The monomer–dimer gas on a three-dimensional net with coordination 5 and 6

The infinite net has sites A, B and C in each cell (r₁,r₂,r₃). The bonds are A–B, A–B(−1,0,0), A–B(−1,0,−1), A–C, A–C(0,0,−1), A–C(−1,0,−1), B–C, B–C(0,−1,0) and their translates, where a bare letter means cell 0. Dimers cover bonds, no two sharing a site, with activity z = 1/4. Bound the pressure p = lim (ln Z)/N per site.

Bounds are rounded outwards (lower ones down, upper ones up). Gaps and percentages come from the printed numbers.

By Heilmann–Lieb the matching polynomial's roots are real, with squares x ≤ 4(6 − 1) = 20. So p is the mean of g(x) = ½ ln(1 + (1/4)x), whose derivatives alternate in sign. By Godsil, ⟨xᵏ⟩ counts closed walks of length 2k on the tree of self-avoiding paths.

From A, the paths of 1, 2, … steps number 6, 24, 104, 420, 1740, and the closed walks of 2, 4, … steps 6, 6² + 6×4 = 60, 6³ + 2×6×24 + 6×4² + 104 = 704, then 8964 and 119988.
From B or C, the paths of 1, 2, … steps number 5, 23, 94, 394, 1612, and the closed walks of 2, 4, … steps 5, 5² + 3×5 + 2×4 = 48, 5³ + 2×5×23 + 3×5² + 2×4² + 94 = 556, then 7044 and 94084.
With two rings of 3 bonds per cell, the mean first departs from that on the tree of all non-reversing paths at k = 3: 1828/3 − 6×2/3 = 1816/3.

For k = 0, 1, …, the moments mₖ = ⟨xᵏ⟩ begin 1, 16/3, 52, 1816/3, 7684, 308156/3, 1421392, 60485504/3. The means of (20 − x)xᵏ begin 44/3, 164/3, 1304/3, 13268/3, 152884/3, 1898944/3.

A Gauss, Radau or Lobatto rule replaces the spectrum by a few weighted nodes with the same moments up to order K, fixing none, one or both ends of x's range as nodes. The others are the roots of a polynomial that is orthogonal under the weight which vanishes at those ends. The rule integrates a Hermite interpolant of g, whose remainder has one sign, so rules with a node at 0 give lower bounds and the others upper bounds.
K = 1: Lobatto gives (11/15) g(0) + (4/15) g(20), so p ≥ 0.238.
   Gauss gives g(16/3), so p ≤ 0.424.
K = 2: Radau gives (53/117) g(0) + (64/117) g(39/4), so p ≥ 0.337.
   Radau gives (484/537) g(41/11) + (53/537) g(20) ≈ 0.2967 + 0.0884, so p ≤ 0.386.
K = 3: Lobatto gives (127/326) g(0) + 0.57062 g(326/41) + (59/1482) g(20) ≈ 0 + 0.31228 + 0.03567, so p ≥ 0.347.
   Gauss, from the roots of 53x² − 738x + 1180, gives 0.6591 g(1.843) + 0.34091 g(12.082) ≈ 0.1249 + 0.2372, so p ≤ 0.363.
K = 4: Radau, from the roots of 295x² − 5346x + 18641, gives 0.2934 g(0) + 0.47625 g(4.7122) + 0.23036 g(13.410) ≈ 0 + 0.18536 + 0.16940, so p ≥ 0.3547.
   Radau, from the roots of 635x² − 7707x + 9907, gives 0.5966 g(1.461) + 0.38680 g(10.676) + 0.01661 g(20) ≈ 0.0929 + 0.2514 + 0.0149, so p ≤ 0.3592.
K = 5: Lobatto, from the roots of 29721x² − 485719x + 1457557, gives 0.2656 g(0) + 0.45275 g(3.9607) + 0.27463 g(12.382) + 0.006985 g(20) ≈ 0 + 0.15580 + 0.19360 + 0.00626, so p ≥ 0.3556.
   Gauss, from the roots of 16407x³ − 365693x² + 1988703x − 1522084, gives 0.4781 g(0.9121) + 0.3572 g(7.149) + 0.1647 g(14.23) ≈ 0.0491 + 0.1831 + 0.1249, so p ≤ 0.3571.
K = 6: Radau, from the roots of 380521x³ − 10060569x² + 74741461x − 135090294, gives 0.2167 g(0) + 0.3834 g(2.670) + 0.27689 g(9.0055) + 0.12301 g(14.763) ≈ 0 + 0.09802 + 0.16324 + 0.09506, so p ≥ 0.35632.
   Radau, from the roots of 2903847x³ − 59624448x² + 290091362x − 189839663, gives 0.44283 g(0.77243) + 0.352521 g(6.27693) + 0.2017191 g(13.48355) + 0.002932 g(20) ≈ 0.039093 + 0.166321 + 0.148764 + 0.002627, so p ≤ 0.35681.

Gaps are relative to the last row's midpoint, p ≈ 0.357, and some odd K are skipped.
K | p ≥ | p ≤ | gap/p
6 | 0.35632 | 0.35681 | 0.14%
7 | 0.35641 | 0.35659 | 0.050%
8 | 0.356495 | 0.356552 | 0.016%
10 | 0.3565148 | 0.3565219 | 0.0020%
12 | 0.35651732 | 0.35651822 | 0.00025%
These rules and 12 exact moments took 3 s. The Mayer series begins 2/3 − 13/16 + 227/144 − 1921/512 ≈ −2.321, with growing terms. Over a range of z, K = 8 gives:
z | p ≥ | p ≤
1/16 | 0.131612 | 0.131613
1/8 | 0.223943 | 0.223946
1/4 | 0.356495 | 0.356552
1/2 | 0.53048 | 0.53113
1 | 0.7417 | 0.7456
5/2 | 1.064 | 1.085

The covered share of the sites is ρ = ⟨zx/(1 + zx)⟩. Its derivatives in x alternate too, and the rules without the top node are Padé approximants. These are the first few.
ρ ≤ 16z/(3 + 16z) ≤ 0.5715
ρ ≥ 64z/(12 + 117z) ≥ 0.3878
ρ ≤ (848z + 3540z²)/(159 + 2214z + 3540z²) ≤ 0.4640
ρ ≥ (4720z + 39516z²)/(885 + 16038z + 55923z²) ≥ 0.4350
ρ ≤ (262512z + 3291596z² + 4566252z³)/(49221 + 1097079z + 5966109z² + 4566252z³) ≤ 0.4464
K = 12 gives 0.443223 ≤ ρ ≤ 0.443235. The Bethe approximation, which ignores rings, gives p ≈ 0.35697, and that lies 0.13% of p above the upper bound.